Hydrogen in a spherical cavity with a harmonic potential and a Neumann wall: local-energy bounds

In atomic units, H = −½∇² − 1/r + 0.0002r² acts in the 3D continuum region r < 12, with ∂ψ/∂r = 0 at r = 12. Bound E, the second level with ℓ = 3, from both sides. Levels are counted within that sector.

Bounds are rounded outwards (lower ones down, upper ones up). Gaps come from the printed numbers.

Put r = 12x and write the radial function as r³ f(x). On 0 < x < 1,
  Hf = [−625x f″ − 5000f′ − (15000 − 5184x³)f]/(180000x).
The boundary condition is f′(1) = −3f(1). Any such f with one simple node and a bounded local energy e = Hf/f is the second eigenfunction of H − e, with eigenvalue 0, so E lies between the extremes of e. The node is put at x = 7/9. For e to stay finite, f needs f′(0) = −3f(0) (the cusp) and f″(7/9) = −(72/7)f′(7/9).

The simplest choice is f = 69629 − 208887x + 201537x² − 58401x³ − 4374x⁴ = (7 − 9x)(9947 − 17052x + 6867x² + 486x³). Then e = (6873125 − 6465000x + 2459736x² − 4910976x³ + 1977696x⁴ + 139968x⁵)/(99470000 − 170520000x + 68670000x² + 4860000x³), which is least at x = 1 and greatest near x = 0.84, so 0.030 ≤ E ≤ 0.174.

Degree 5 allows:
  f = (7 − 9x)(343 − 588x + 105x² + 274x³ − 126x⁴) = 2401 − 7203x + 6027x² + 973x³ − 3348x⁴ + 1134x⁵,
  f′ = −7203 + 12054x + 2919x² − 13392x³ + 5670x⁴,
  f″ = 12054 + 5838x − 40176x² + 22680x³,
  180000x·Hf = 40241250x − 108648750x² + 89921784x³ − 29645352x⁴ + 14233968x⁵ + 5044032x⁶ − 17356032x⁷ + 5878656x⁸,
  e = (958125 − 1355000x + 398852x² − 193032x³ + 90720x⁴ + 236736x⁵ − 108864x⁶)/(10290000 − 17640000x + 3150000x² + 8220000x³ − 3780000x⁴).
Expand both polynomials in x^j(1 − x)^(6 − j):
j | numerator | denominator | ratio
0 | 958125 | 10290000 | 0.0931
1 | 4393750 | 44100000 | 0.0996
2 | 7995727 | 69300000 | 0.1154
3 | 7014876 | 50220000 | 0.1397
4 | 2726611 | 17730000 | 0.1538
5 | 408238 | 3240000 | 0.1260
6 | 27537 | 240000 | 0.1147
The denominators are positive, so f has no other zero and e is a weighted mean of the ratios. Rows 0 and 4 prove 0.0931 ≤ E ≤ 0.1538. Subdivision sharpens that to 0.0931 ≤ E ≤ 0.1368, with e least at x = 0.

Degree 6 does better:
  f = (7 − 9x)(1127 − 1932x − 201x² + 2362x³ − 1728x⁴ + 396x⁵) = 7889 − 23667x + 15981x² + 18343x³ − 33354x⁴ + 18324x⁵ − 3564x⁶,
  f′ = −23667 + 31962x + 55029x² − 133416x³ + 91620x⁴ − 21384x⁵,
  f″ = 31962 + 110058x − 400248x² + 366480x³ − 106920x⁴,
  180000x·Hf = 175218750x − 583646250x² + 682986576x³ − 309529728x⁴ − 18269496x⁵ + 148550112x⁶ − 172907136x⁷ + 94991616x⁸ − 18475776x⁹,
  e = (4171875 − 8532500x + 5291228x² − 566748x³ − 1163664x⁴ + 2040768x⁵ − 1492992x⁶ + 342144x⁷)/(33810000 − 57960000x − 6030000x² + 70860000x³ − 51840000x⁴ + 11880000x⁵).
Expand both polynomials in x^j(1 − x)^(7 − j):
j | numerator | denominator | ratio
0 | 4171875 | 33810000 | 0.1234
1 | 20670625 | 178710000 | 0.1157
2 | 41705603 | 356220000 | 0.1171
3 | 43917517 | 354660000 | 0.1238
4 | 24847249 | 195450000 | 0.1271
5 | 7683443 | 61830000 | 0.1243
6 | 1294825 | 10440000 | 0.1240
7 | 90111 | 720000 | 0.1252
Rows 1 and 4, rounded outwards, prove 0.1156 ≤ E ≤ 0.1272. Subdivision sharpens that to 0.1187 ≤ E ≤ 0.1252, with e least near x = 0.26.

The next level in the sector is Δ ≈ 0.217 higher. Polynomials that share a numerical solution's node, near x = 0.7760, are fitted to flatten e about its energy. Checked exactly, they give:
degree | lower | upper | gap/Δ | seconds
6 | 0.1200 | 0.1249 | 0.023 | 0.01
8 | 0.122215 | 0.122278 | 2.9e-4 | 0.02
10 | 0.1222453 | 0.1222498 | 2.1e-5 | 0.03
12 | 0.12224738 | 0.12224752 | 6.5e-7 | 0.04

At E ≈ 0.12225 the eigenfunction's series begins 1 − 3x + 2.04x² + 1.89x³ − 2.48x⁴ − 0.531x⁵, and f/7889 begins 1 − 3x + 2.03x² + 2.33x³ − 4.23x⁴ + 2.32x⁵. The printed f of degree 6 has ⟨r⟩ ≈ 7.441, against 7.436 for the eigenfunction (both uncertified). Its bounds are 0.030 Δ apart, while its mean energy is only 2.8e-5 Δ above E (from unrounded values). With the node held at 7/9, the fit of degree 12 gives only 0.1210 ≤ E ≤ 0.1257, a gap of 0.022 Δ.

Local-energy bounds on the same level with ∂ψ/∂r = −σψ at r = 12:
σ | lower | upper
0 | 0.12224 | 0.12225
0.08 | 0.13073 | 0.13074
0.8 | 0.18177 | 0.18178
∞ (ψ = 0) | 0.22900 | 0.22901